Weighted clusters for the spin-1/2 Heisenberg model on the bilayer honeycomb lattice, J = (0.3, 1)

Spins 1/2 sit on the infinite bilayer honeycomb lattice. Its 2D cell has four sites (A1 to A4), and A2(−1,0) is A2 shifted by (−1,0) cells. Each cell's eight bonds form two symmetry classes:
class 1, J₁ = 0.3: A1–A2, A1–A2(−1,0), A1–A2(0,−1), A3–A4, A3–A4(1,0), A3–A4(0,1) (in a layer, making separate nets)
class 2, J₂ = 1: A1–A4, A2–A3 (rungs, making dimers)
H = Σ J Sᵢ·Sⱼ counts each bond once, with ħ = 1. Bound the ground-state energy per site, e.

Bounds are rounded outwards (lower ones down, upper ones up). Gaps and percentages come from the printed numbers.

Let c₁, c₂ be the means of ⟨S·S⟩ over each class. Then e = 0.45 c₁ + 0.5 c₂. Adding angular momenta shows c₂ ≥ −3/4 on a bond and c₁ + c₂ ≥ −1 on a two-arm star (A1, A2, A4). Multiplying by 0.05 and 0.45 and summing gives e ≥ −0.4875.

Any state bounds e from above. These repeat a unit along the given cell vectors, perhaps with commuting or disjoint gates on top, so that interval arithmetic can evaluate them on the infinite lattice.
optimized unit | repeated by | e ≤
four unentangled spins | (1,0) (0,1) | −0.2375 + 10⁻⁶
four spins with 8 commuting gates exp(−iθSᶻSᶻ), one a bond, in local axes | (1,0) (0,1) | −0.3751
one 12-site cluster | (1,1) (1,−2) | −0.3940
one 12-site cluster joined by three 4-site gates | (1,1) (1,−2) | −0.4023

For Anderson's cluster bound, spread one cell's total couplings, 1.8 for c₁ and 2 for c₂, over the matching terms in a cluster, to make an operator W. Averaged over its symmetry copies, ⟨W⟩ = 4e in the ground state, so e ≥ λ/4 for its lowest eigenvalue λ. The weights can be tuned, and other terms added with weights that cancel over equivalent places, since neither changes that average. These are six of 44 clusters tried with tuned weights, each the best trade-off of bound and simplicity in its size range, except V, picked as a weaker contrast:
I, A1 with its four neighbours: A1, A4, A2, A2(−1,0), A2(0,−1)
II, a class-2 bond with its six neighbours: A1, A4, A2, A3, A2(−1,0), A2(0,−1), A3(−1,0), A3(0,−1)
III, a square with six of its eight neighbours: A1, A2, A3, A4, A1(1,0), A1(0,1), A4(1,0), A4(0,1), A2(−1,0), A2(0,−1)
IV, a square with its eight neighbours: A1, A2, A3, A4, A1(1,0), A1(0,1), A2(−1,0), A2(0,−1), A3(−1,0), A3(0,−1), A4(1,0), A4(0,1)
V, a class-1 hexagon with six of its twelve neighbours: A1, A2, A1(1,0), A2(1,−1), A1(1,−1), A2(0,−1), A3, A4, A3(0,−1), A4(1,0), A3(1,−1), A4(1,−1)
VI, a class-2 bond with its six neighbours and eight further sites: A1, A4, A2, A3, A2(−1,0), A2(0,−1), A3(−1,0), A3(0,−1), A1(1,−1), A1(−1,1), A4(1,−1), A4(−1,1), A1(−1,0), A1(0,−1), A4(−1,0), A4(0,−1)

The table has certified lower bounds on e, with the number of free weights in brackets. The gap is from a row's best bound to the best trial state's energy, relative to that energy's magnitude, 0.4023.
cluster | sites | bonds by class | equal weights | tuned weights | added pair terms | added four-site terms | gap | seconds
I | 5 | 3+1 | −0.4199 | none free | none free | none free | 4.4% | <0.1
II | 8 | 6+4 | −0.4340 | −0.4128 (1) | none free | none free | 2.6% | 0.3
III | 10 | 8+4 | −0.4223 | −0.4090 (6) | −0.4064 (18) | −0.4064 (176) | 1.0% | 1
IV | 12 | 10+6 | −0.4277 | −0.4080 (2) | −0.4064 (5) | −0.4064 (43) | 1.0% | 1
V | 12 | 12+6 | −0.4194 | none free | none free | none free | 4.3% | 0.1
VI | 16 | 14+8 | −0.4250 | −0.4063 (7) | −0.4043 (24) | not run | 0.50% | 26
On VI, tuned weights close 82% of the gap from −0.4250 and added pair terms 8.8%. The 10 sites of III beat the 12 of V by 0.013.

Number the sites of IV from 1 to 12. Each row's terms share its weight evenly.
for | terms | equal weight | mean in a ground state of that W | tuned weight
c₁ | 1–2, 3–4 | 0.36 | −0.206 | 0.6
c₁ | 1–7, 1–8, 2–5, 2–6, 3–11, 3–12, 4–9, 4–10 | 1.44 | −0.239 | 1.2
c₂ | 1–4, 2–3 | 2/3 | −0.575 | 1.8
c₂ | 5–11, 6–12, 7–9, 8–10 | 4/3 | −0.682 | 0.2
Equal weights let c₂ be −0.682 on 5–11 but −0.575 on the equivalent 1–4. Tuning gives these two terms the weights 0.050 and 0.90, and both means become −0.670 in a mixture of the tuned W's lowest states. For total Sᶻ = 0, 1, 2, 3, 4, W's lowest levels are −1.6322, −1.5875, −1.5298, −1.4550, −1.3676, and no other sector goes below the least of them. With these rounded weights, interval Cholesky factorization proves W ≥ −1.6323, so e ≥ −0.4081. The table's −0.4080 comes from a separate certificate, with the weights tuned to seven decimals.

That optimum still tells apart operators that the lattice makes equivalent. Added terms equalize the set below, the best of up to four tried, using one of the three further free weights.
added terms | mean beforehand | weight
S·S on 1–11, 1–12, 2–9, 2–10, 3–7, 3–8, 4–5, 4–6 | −0.070 | 0.1
S·S on 5–12, 6–11, 7–10, 8–9 | −0.198 | −0.1
The four earlier weights are now 0.6, 1.2, 1.9, 0.1. With this rounding, W ≥ −1.6258, so e ≥ −0.4065, a gain of 0.0016. The table's −0.4064 comes from a separate certificate, with all five free weights tuned to seven decimals.

The best lower bound is the table's entry for VI with added pair terms, whose certificate isn't printed. So −0.4043 ≤ e ≤ −0.4023. Quantum Monte Carlo on 896 sites at temperature 1/40 gives an uncertified −0.4033 ± 0.0001.

Retuning cluster IV, without added terms, at other values of J₁ gives these bounds, beside its uncertified means:
J₁ | e ≥ | c₁ | c₂
−0.3 | −0.3993 | 0.10 | −0.70
−0.1 | −0.3778 | 0.04 | −0.74
0.1 | −0.3781 | −0.04 | −0.74
0.5 | −0.4744 | −0.27 | −0.54
0.7 | −0.5658 | −0.33 | −0.44
1.1 | −0.7790 | −0.37 | −0.33
Used as a trial state at another J₁, the original ground state has energy e + (1.5 c₁)(J₁ − 0.3), which can't be below that row's bound. Since e ≤ −0.4023, J₁ = 0.5 gives c₁ ≥ (−0.4744 + 0.4023)/0.3 ≥ −0.241 and J₁ = 0.1 gives c₁ ≤ (−0.3781 + 0.4023)/(−0.3) ≤ −0.080.